Exactly solvable pieces for the spin-1/2 Heisenberg model on the checkerboard lattice, J = (1, 1)

Spins 1/2 sit on the infinite checkerboard lattice (a square lattice with both diagonals in every other square). Its 2D cell has two sites (A1, A2), and A2(1,0) is A2 shifted by (1,0) cells. Each cell's six bonds form two symmetry classes:
class 1, J₁ = 1: A1–A2, A1–A2(1,0), A1–A2(0,1), A1–A2(1,1) (making a connected net)
class 2, J₂ = 1: A1–A1(0,1), A2–A2(1,0) (making chains)
H = Σ J Sᵢ·Sⱼ counts each bond once, with ħ = 1. Bound the ground-state energy per site, e.

Decimal bounds are rounded outwards (lower ones down, upper ones up). Gaps and percentages come from the printed numbers.

Let cₖ be the mean of ⟨S·S⟩ over class k. The classes have 2 and 1 bonds per site, so e = 2c₁ + c₂. An operator inequality on a small piece, averaged over its symmetry copies, constrains c₁ and c₂ in any state. Minimizing e under such constraints gives a lower bound. A piece's sites are numbered as listed, and a sum of spins shares its letter with its quantum number.

Single bonds allow −3/4 ≤ c₁, c₂ ≤ 1/4, so e ≥ −9/4, with the optimum c = (−3/4, −3/4).

Stars.
(a) On the six-arm star {A1, A2, A1(0,1), A1(0,−1), A2(1,0), A2(0,1), A2(1,1)}, K = S₂+…+S₇ and T = S₁+K give S₁·K = (1/2)T(T+1) − (1/2)K(K+1) − 3/8, with minimum −2 at (K, T) = (3, 5/2) (next −3/2 at (2, 3/2), then −1 at (1, 1/2)). Its bonds 1–2, 1–5, 1–6, 1–7 (class 1) and 1–3, 1–4 (class 2) give 4c₁ + 2c₂ ≥ −2, which the last optimum's −9/2 violates.
By (a), e = (1/2)(4c₁ + 2c₂) ≥ −1, now at c = (−3/8, −1/4).

Simplices.
(b) On the triangle {A1, A2, A1(0,−1)}, T = S₁+S₂+S₃ gives S₁·S₂ + S₁·S₃ + S₂·S₃ = (1/2)T(T+1) − 9/8, with minimum −3/4 at T = 1/2 (next 3/4 at 3/2). Its bonds 1–2, 2–3 (class 1) and 1–3 (class 2) give 2c₁ + c₂ ≥ −3/4, which the last optimum's −1 violates.
By (b), e = (2c₁ + c₂) ≥ −3/4, now at c = (−3/8, 0).

Complete multipartite pieces.
(c) On the square {A1, A2, A1(0,−1), A2(1,0)} (opposite corners first), K = S₁+S₂, L = S₃+S₄ and T = K+L give K·L = (1/2)T(T+1) − (1/2)L(L+1) − (1/2)K(K+1), with minimum −2 at (K, L, T) = (1, 1, 0) (next −1 at (1, 1, 1)). Its bonds 1–4, 2–3 (class 1) and 1–3, 2–4 (class 2) give 2c₁ + 2c₂ ≥ −2, which the last optimum's −3/4 satisfies.
They gain nothing, as c = (−3/8, 0) still satisfies both inequalities kept for these pieces. The other is 4c₁ ≥ −2, from equal weights on the square {A1, A1(1,0), A2(1,0), A2(1,1)} (opposite corners first).

Pieces with weighted inner bonds.
(d) On the 7-site piece {A1, A2, A1(0,−1), A2(1,0), A1(0,1), A2(0,1), A2(1,1)}, K = S₂+S₃+S₄, L = S₅+S₆+S₇, M = K+L and T = S₁+M give 3S₁·M + S₅·S₆ + S₅·S₇ + S₆·S₇ + S₂·S₃ + S₂·S₄ + S₃·S₄ = (3/2)T(T+1) − (3/2)M(M+1) + (1/2)L(L+1) + (1/2)K(K+1) − 27/8, with minimum −9/2 at (K, L, M, T) = (1/2, 1/2, 1, 1/2), (1/2, 3/2, 2, 3/2) and (3/2, 3/2, 3, 5/2) (next −3 at (1/2, 3/2, 1, 1/2) and (3/2, 3/2, 2, 3/2)), up to swapping like groups of sites. Its eight class-1 and four class-2 bonds, counted with their weights, give 16c₁ + 8c₂ ≥ −9/2, which the last optimum's −6 violates.
By (d), e = (1/8)(16c₁ + 8c₂) ≥ −9/16, now at c = (−11/32, 1/8).

Trial states give upper bounds.
Put A2 down and A1 up in every cell. Then 4 of 4 and 0 of 2 bonds are antiparallel, so c = (−1/4, 1/4) and e ≤ −1/4 = −0.25.
Or isolate the square {A1, A1(1,0), A2(1,0), A2(1,1)}, repeated by (1,1) and (1,−1). Rotation-averaged ground states make all other bonds vanish. On {A1, A1(1,0), A2(1,0), A2(1,1)}, the levels are those of (c). So e ≤ (−2)/4 = −1/2 = −0.5.

Each row keeps the pieces above it, except in the last column. Gaps run from the exact fractions above to the −1/2 of the product of pieces, relative to its magnitude.
pieces added | inequalities kept for these pieces (the strongest for each left side) | e ≥ | gap | e ≥ from these and single bonds
single bonds | 4 | −2.2500 | 350% | −2.2500
stars | 6 | −1.0000 | 100% | −1.0000
simplices | 1 | −0.7500 | 50% | −0.7500
complete multipartite pieces | 2 | −0.7500 | 50% | −1.5000
pieces with weighted inner bonds | 31 | −0.5625 | 13% | −0.5625
The last column also rests on:
  for complete multipartite pieces, e = (1/2)(2c₁ + 2c₂) + (1/4)(4c₁) ≥ −1 − 1/2 = −3/2
Of the inequalities kept in all rows together, 35 aren't printed above, as no bound in the table needs them.

So −0.5625 ≤ e ≤ −0.5000. With e ≤ −1/2, single bonds and the lettered inequalities force −0.407 ≤ c₁ ≤ 0.125.

Varying J₂ alone also uses:
  2c₂ ≥ −1, from equal weights on the two-arm star {A1, A1(0,1), A1(0,−1)}
  8c₁ + 2c₂ ≥ −5/2, from weights 2 (1–2, 1–3, 1–4, 1–5) and 1 (2–3, 4–5) on the bow tie {A1, A2, A2(1,0), A2(0,1), A2(1,1)}
The bound is then a broken line:
J₂ | optimal c | e ≥
0 to 1/2 | (−3/8, 1/4) | −3/4 + (1/4)J₂
1/2 to 1 | (−11/32, 1/8) | −11/16 + (1/8)J₂
1 to 2 | (−1/32, −1/2) | −1/16 − (1/2)J₂